A static Holstein distortion of the attractive Hubbard model on a chain with four-rings and five sites per cell at n = 1

Spin-½ electrons move on an infinite one-dimensional lattice with sites A, B, C, D and E in each cell. Each cell's bonds, with the far end's cell offset in brackets, are of two types:
  α: A–C, B–C, E–A(1), E–B(1)
  β: A–D, B–D, D–E, D–C(1)
Coordination numbers are 3 for A, B, C and E, and 4 for D.

  H = −Σ_bonds t T_ij + Σ_sites (U/2) q_i²,

with T_ij = Σ_σ (c†_iσ c_jσ + h.c.) and q_i = n_i − 1. Here t = 1 and U = −3. There is n = 1 electron per site, and e is the ground-state energy per site. A static distortion adds u n_i to H on A and B, and subtracts it on C and E, at an elastic cost Ku² per site, with |u| ≤ 4. For which K does the minimum of Φ = e(u) + Ku² provably lie at u ≠ 0, and where?

Bounds on e, Φ and |u| are rounded outwards (lower ones down, upper ones up), and the limits on K down. Gaps come from the printed numbers.

Lower bounds come from Anderson's argument. In a symmetry-averaged state equivalent terms have equal means, so one cell of H − μ Σ q_i has the same mean as any cluster operator h with the same total coefficient for each type of term. That mean is at least the lowest level of h over all particle numbers. The equivalent sites are A ~ B ~ C ~ E. At u ≠ 0 only the symmetries that keep the distortion count, so some types split. The coefficients are optimized on the sites D0 E0 A1 D1, and then on A0 B0 D0 E0 A1 B1 C1 D1, there with T_ij and S_i·S_j allowed on further pairs (S_i the spin at i), in 4 s a point. Sites are named by position, so B1 is site B of cell 1. Upper bounds are from matrix-product states of bond dimension up to 56. The gap between the two is given relative to the energy 0.780 that the undistorted trial state gains over uncorrelated sites, filled at random so as to minimize just the on-site terms. At u = 0 these have energy −1.500.

At u = 0, with sites numbered from 1 as listed, the coefficients on four sites round to
  h = −4 T_23 − 4(T_12 + T_34)/2 − 6(q_2² + q_3²)/2 − 1.5(q_1² + q_4²)/2.
With 0, 1, 2, … electrons the lowest levels are about −7.50, −9.81, −14.44, −14.60, −15.548, −14.60, −14.44, −9.81, −7.50. The proved minimum gives e ≥ −15.5482/5 ≥ −3.110.

At u = 2, the coefficients on four sites, at μ = 0, round to
  h = −4 T_23 − 2 T_34 − 2 T_12 − 3 q_3² − 3 q_2² − 0.75 q_1² − 0.75 q_4² + 4 q_3 − 4 q_2 − 0.41 q_1 + 0.41 q_4.
The levels are about −7.50, −11.14, −18.68, −18.29, −18.889, −18.29, −18.68, −11.14, −7.50. The proved minimum gives e ≥ −18.8889/5 ≥ −3.778.

The table's other lower bounds, including all those on 8 sites, come from separate certificates that are not shown. Unless stated otherwise, what follows uses the better lower bound in each row.
u | lower bound, 4 sites | lower bound, 8 sites | upper bound | gap
0 | −3.110 | −2.331 | −2.280 | 6.5%
0.25 | −3.121 | −2.430 | – | –
0.5 | −3.154 | −2.560 | −2.509 | 6.5%
1 | −3.288 | −2.848 | −2.805 | 5.5%
1.5 | −3.504 | −3.165 | −3.131 | 4.4%
2 | −3.778 | −3.503 | −3.476 | 3.5%
2.5 | −4.088 | −3.855 | −3.835 | 2.6%
3 | −4.420 | −4.217 | −4.202 | 1.9%
4 | −5.125 | −4.962 | – | –

The lattice distorts if some trial state has Φ below the lower bound at u = 0:
  u = 0.5: (−2.331 + 2.509)/0.5² proves it for K < 0.712
  u = 1: (−2.331 + 2.805)/1² proves it for K < 0.474
  u = 1.5: (−2.331 + 3.131)/1.5² proves it for K < 0.355
  u = 2: (−2.331 + 3.476)/2² proves it for K < 0.286
  u = 2.5: (−2.331 + 3.835)/2.5² proves it for K < 0.240
  u = 3: (−2.331 + 4.202)/3² proves it for K < 0.207
So u ≠ 0 for every K < 0.712. The bound from four sites would reach K < 0.121. If the trial energy at u = 0 were exact, the limit would be 0.916.

A symmetry reverses u, and e is concave in u since H is linear in it. So between grid points e lies above the chords of the lower bounds. At K = 0.57 the best trial state has Φ ≤ −2.509 + 0.57 × 0.5² ≤ −2.366.
range of u | slope of the chord | Φ is at least | verdict
0 to 0.25 | −0.396 | −2.395 | possible
0.25 to 0.5 | −0.52 | −2.419 | possible
0.5 to 1 | −0.576 | −2.418 | possible
1 to 1.5 | −0.634 | −2.278 | excluded
1.5 to 2 | −0.676 | −1.883 | excluded
2 to 2.5 | −0.704 | −1.223 | excluded
2.5 to 3 | −0.724 | −0.293 | excluded
3 to 4 | −0.745 | 0.913 | excluded
Solving for the crossings, and rounding outwards, leaves 0.1 ≤ |u| ≤ 0.81.

At K = 0.39, u = 1 gives Φ ≤ −2.415, which leaves 0.27 ≤ |u| ≤ 1.2. At K = 1, u = 0 gives Φ ≤ −2.280, which leaves |u| ≤ 0.57. At K = 4, u = 0 gives Φ ≤ −2.280, which leaves |u| ≤ 0.18.